The ground-state spin of Fe₁₂ as a hexagonal antiprism

All 12 sites are Fe³⁺ (s = 5/2). H = Σ J Sᵢ·Sⱼ over 24 bonds (model values, cm⁻¹):
J = 10 on the path 1–2–…–12, 1–6, 1–7, 1–8, 2–8, 2–9, 3–9, 3–10, 4–10, 4–11, 5–11, 5–12, 6–12, 7–12
Without diagonalizing, which total spin from 0 to 30 has the least energy E(S)? M is the total Sᶻ.

Bounds, including those in the coupled state's steps, are rounded outwards (lower ones down, upper ones up). Differences and the percentage come from the printed bounds.

Lieb–Mattis fails on the loop 1–2–8–1, with its 3 antiferromagnetic bonds. A best collinear state turns 2, 4, 6, 7, 9, 11 down and frustrates 1–8, 2–9, 3–10, 4–11, 5–12, 6–7, for an energy −1500 + 2×375 = −750 and |M| = 0.

S(A) sums the spins on the sites A, and a ⊗ b → c gives the sizes of two spins and of their sum. In a coupled state Sᵢ acts as gᵢS(A) (projection theorem), with g = 1 at first. Joining A to B adds the energy K times the product S(A)·S(B), where K = Σ J gᵢgⱼ over the bonds between them:
  Align S(1,8,12) to 15/2: g = 1/3, inner bonds 10×6.25 = 62.5.
  Align S(4,9,11) to 15/2: g = 1/3, inner bonds 10×6.25 = 62.5.
  S(4,9,11) with S₁₀, 15/2 ⊗ 5/2 → 5: product (30 − 63.75 − 8.75)/2 = −21.25, K = 3×10×(1/3) = 10, energy −212.5; g scales by (63.75 − 21.25)/30 = 17/12 and −5/12.
  S(4,9,10,11) with S₆, 5 ⊗ 5/2 → 15/2: product (63.75 − 30 − 8.75)/2 = 12.5, K = 0, energy 0; g scales by (30 + 12.5)/63.75 = 2/3 and 1/3.
  S(1,8,12) with S₇, 15/2 ⊗ 5/2 → 5: product (30 − 63.75 − 8.75)/2 = −21.25, K = 3×10×(1/3) = 10, energy −212.5; g scales by (63.75 − 21.25)/30 = 17/12 and −5/12.
  S(1,7,8,12) with S₃, 5 ⊗ 5/2 → 15/2: product (63.75 − 30 − 8.75)/2 = 12.5, K = 0, energy 0; g scales by (30 + 12.5)/63.75 = 2/3 and 1/3.
  S(1,3,7,8,12) with S₂, 15/2 ⊗ 5/2 → 5: product (30 − 63.75 − 8.75)/2 = −21.25, K = 2×10×(17/54) + 10×(1/3) = 260/27, energy −5525/27; g scales by (63.75 − 21.25)/30 = 17/12 and −5/12.
  S(1,2,3,7,8,12) with S₅, 5 ⊗ 5/2 → 15/2: product (63.75 − 30 − 8.75)/2 = 12.5, K = 10×(289/648) = 1445/324, energy 36125/648; g scales by (30 + 12.5)/63.75 = 2/3 and 1/3.
  S(1,2,3,5,7,8,12) with S(4,6,9,10,11), 15/2 ⊗ 15/2 → 0: product (0 − 63.75 − 63.75)/2 = −63.75, K > 6.4228, energy < −409.45.
So min E ≤ 2×62.5 − 2×212.5 − 5525/27 + 36125/648 − 409.45 < −858.33, with S = 0. A matrix-product state certifies E(0) ≤ −901.78. Any sector with a lower bound above that is out.

Split H − 72.5M into solvable pieces and their symmetry images, whose minima add up to a lower bound. M′ is a piece's own M:
  5 S₁·S₂ − 10M′ is least at 5/2 ⊗ 5/2 → 1: 5×(−7.75) − 10×1 = −48.75 [12 images]
  2.5 S(1,2,8)² − 17.5M′ is least at spin 5/2: 2.5×8.75 − 17.5×(5/2) = −21.875 [12 images]
Bonds in several pieces get their full J: 2×5 = 10 on 1–2, 1–7 (and bonds equivalent by symmetry). The pieces' fields total 3×17.5 + 2×10 = 72.5 on every site. Subtract the squares' s(s+1) terms, 787.5. The sum is −12×48.75 − 12×21.875 − 787.5 = −1635, so at M = S, E(S) ≥ −1635 + 72.5S. That reaches −901.78 at S ≈ 10.11, and excludes S ≥ 11.

A moment bound minimizes ⟨H⟩ requiring only ⟨O†O⟩ ≥ 0 for spin polynomials O of a given degree (at degree 3, scalars and vectors on connected sites), and that S² acts as S(S+1) in the moments used. Optimality adds two facts about a sector's lowest state: ⟨[H, Sᵢ·Sⱼ×Sₖ]⟩ = 0, and ⟨[O, [H, O]]⟩ ≥ 0 for O = Σ c Sᵢ·Sⱼ. Certified bounds on E(S) (costs are for S = 0), with a dash where one wasn't run:
S | multiplets | degree 1 (6 moments, <0.1 s) ≥ | degree 2 (126, 0.2 s) ≥ | + optimality (126, 0.2 s) ≥ | + degree 3 (800, 2 s) ≥ | trial ≤
0 | 1,949,156 | −1050.01 | −918.58 | −915.65 | −907.14 | −901.78
1 | 5,696,691 | −1045.01 | −913.75 | −910.85 | −902.40 | −895.40
2 | 9,010,561 | −1035.01 | −903.86 | −900.89 | – | –
3 | 1.2×10⁷ | −1020.01 | −888.89 | – | – | –
4 | 1.3×10⁷ | −1000.01 | −868.77 | – | – | –
5 | 1.4×10⁷ | −975.01 | −843.38 | – | – | –
6 | 1.5×10⁷ | −945.01 | −812.61 | – | – | –
7 | 1.4×10⁷ | −910.01 | −776.42 | – | – | –
8 | 1.3×10⁷ | −870.01 | – | – | – | –
9 | 1.1×10⁷ | −825.01 | – | – | – | –
10 | 9,383,451 | −775.01 | – | – | – | –
The spins not listed are already excluded.

Degree 1 removes S = 8, 9 and 10; degree 2 removes S = 3 to 7; optimality removes S = 2; degree 3 removes none. E(0) is enclosed to 5.36 cm⁻¹ (0.59% of 901.78). The bounds don't decide between S = 0 and 1. The trial energy for S = 1 is 6.38 cm⁻¹ above that for 0, and E(1) is enclosed to 7.

Uncertified, symmetrized ⟨Sᵢ·Sⱼ⟩ at S = 0 in the last relaxation (trial state in brackets), for one bond of each symmetry class: −6.74 (−6.95) on 1–2, −0.82 (−0.57) on 1–7.